Contact forces on a line: energy bounds for AAABBB with masses 3 : 4

Particles on a continuous line, at zero total momentum, have H = Σpᵢ²/2mᵢ − Σgᵢⱼ δ(xᵢ − xⱼ), with ħ = 1, masses m_A = 3 and m_B = 4, and couplings g_AA = −1, g_AB = 2 and g_BB = 0. Like particles are bosons. Bound the bottom E of the spectrum of AAABBB, and test its stability.

Bounds given as decimals are rounded outwards (lower ones down, upper ones up), and decimal values of ε down. Percentages come from the printed numbers.

Pairs. If the kinetic energy is shared out as Σaᵢⱼpᵢⱼ², with pᵢⱼ conjugate to xᵢ − xⱼ, each attractive pair contributes at least −g²/4a. With μ the reduced mass, the naive a = 1/(10μ) drops the pairs' overall motion, and Hall and Post's a = (mᵢ + mⱼ)/(2μΣm) does not. Their optimized version also mixes spectators' momenta into each pᵢⱼ (particles are numbered alphabetically). Percentages are gaps to the best upper bound, relative to its size.
The attractive pairs AB get a = 7/120 and E ≥ 9 × (−120/7) = −1080/7 (322%), or a = 7/72 and E ≥ 9 × (−72/7) = −648/7 (153%). With p₁₄ = (p₁ − p₄)/2 − (13/140)(p₂ + p₃) + (1/70)(p₅ + p₆), the shares can be a = 0.15748, rounded down, and E ≥ −57.16 (56%).

Orderings. Cut space into the orderings of the particles, and split each contact's g into shares y and y′ for the two orderings that meet there. In one ordering, give the particles numbers u that step up by y from left to right. Completing the squares |∂ᵢΨ + 2mᵢuᵢΨ|², with Σmu shifted to 0, absorbs those shares and leaves the energy ε = −2[Σmu² − (Σmu)²/Σm], so E ≥ min ε. One choice is y = g/2. Another is Barta's, 2mᵢuᵢ = −∂ᵢ ln ψ for ψ = exp(−Σκᵢⱼ|xᵢ − xⱼ|) with κ = μg, and then ε is ψ's local energy. Mirror images are counted together.
Here κ = −3/2 (AA), 24/7 (AB) and 0 (BB).
ordering | ε for y = g/2 | 2mu from ψ | its ε
AAABBB | −39/7 | −51/7, −72/7, −93/7, 72/7, 72/7, 72/7 | −669/7
AABABB | −1207/21 | −51/7, −72/7, 24/7, −45/7, 72/7, 72/7 | −429/7
AABBAB | −871/21 | −51/7, −72/7, 24/7, 24/7, 3/7, 72/7 | −2091/49
AABBBA | −93/7 | −51/7, −72/7, 24/7, 24/7, 24/7, 51/7 | −1947/49
ABAABB | −225/7 | −51/7, −24/7, −24/7, −45/7, 72/7, 72/7 | −2235/49
ABABAB | −856/7 | −51/7, −24/7, −24/7, 24/7, 3/7, 72/7 | −27
ABABBA | −1480/21 | −51/7, −24/7, −24/7, 24/7, 24/7, 51/7 | −1179/49
ABBAAB | −183/7 | −51/7, −24/7, −24/7, 24/7, 3/7, 72/7 | −27
BAAABB | −181/21 | −72/7, −3/7, −24/7, −45/7, 72/7, 72/7 | −2379/49
BAABAB | −1333/21 | −72/7, −3/7, −24/7, 24/7, 3/7, 72/7 | −1467/49
Halving is limited by ABABAB, where u = (0, 1, 2, 3, 4, 5) and E ≥ −2[200 − 54²/21] = −856/7 (234%). Barta's choice is limited by AAABBB, and gives E ≥ −669/7 (161%).

Best shares. Maximizing min ε, with y + y′ ≥ g at each contact, is a convex problem, whose solution is rounded here. The last column compares its multipliers with the orderings' probabilities in the best one-term trial state, each rounded so that they add up to 1.
ordering | y | ε | probability
AAABBB | −0.5, −0.5, 2.34, 0, 0 | −37.83 | 0.070 / 0.034
AABABB | −0.5, 1.38, −0.34, 1.49, 0 | −37.74 | 0.088 / 0.059
AABBAB | −0.5, 1.64, 0, 0.51, 0.74 | −37.69 | 0.107 / 0.093
AABBBA | −0.5, 1.85, 0, 0, 1.26 | −37.77 | 0.125 / 0.128
ABAABB | 0.57, 0.62, −0.5, 1.76, 0 | −37.87 | 0.092 / 0.083
ABABAB | 0.72, 0.36, 0.69, 0.24, 0.91 | −37.67 | 0.113 / 0.132
ABABBA | 0.86, 0.15, 1, 0, 1.09 | −37.73 | 0.138 / 0.182
ABBAAB | 0.95, 0, 1.31, −0.5, 1.14 | −37.89 | 0.111 / 0.132
BAAABB | 1.43, −0.5, −0.5, 1.95, 0 | −37.65 | 0.069 / 0.061
BAABAB | 1.28, −0.5, 1, 0.05, 1.05 | −37.79 | 0.087 / 0.096
So E ≥ −37.89, and with six decimals in y, E ≥ −37.76 (3.3%, 0.1 s).

Upper bounds. The state exp(−Σ c × gap between neighbours) is continuous if each rate c depends only on the two groups that the gap separates, and an ordering then has weight Π1/c, as does its mirror image.
Barta's ψ has c = 51/7 (A|AABBB), 72/7 (B|AAABB), 123/7 (AA|ABBB), 75/7 (AB|AABB), 144/7 (BB|AAAB), 216/7 (AAA|BBB) and 99/7 (AAB|ABB), and the weighted mean of its ε gives E ≤ −35.20. Rates (8, 11, 17, 12, 19, 26, 15) give −36.12, and a sum of six such terms gives −36.56 (5.4 s).

Result. The same method bounds the fragments, whose energies are the break-up thresholds. For the whole cluster, −37.76 ≤ E ≤ −36.56. The thresholds obey E(AABBB) ≥ −25.40, E(AAABB) ≥ −20.73, E(AABB) + E(AB) ≥ −18.18 and E(ABB) + E(AAB) ≥ −13.52, and the rest are no lower than the last, so AAABBB is stable by at least 11.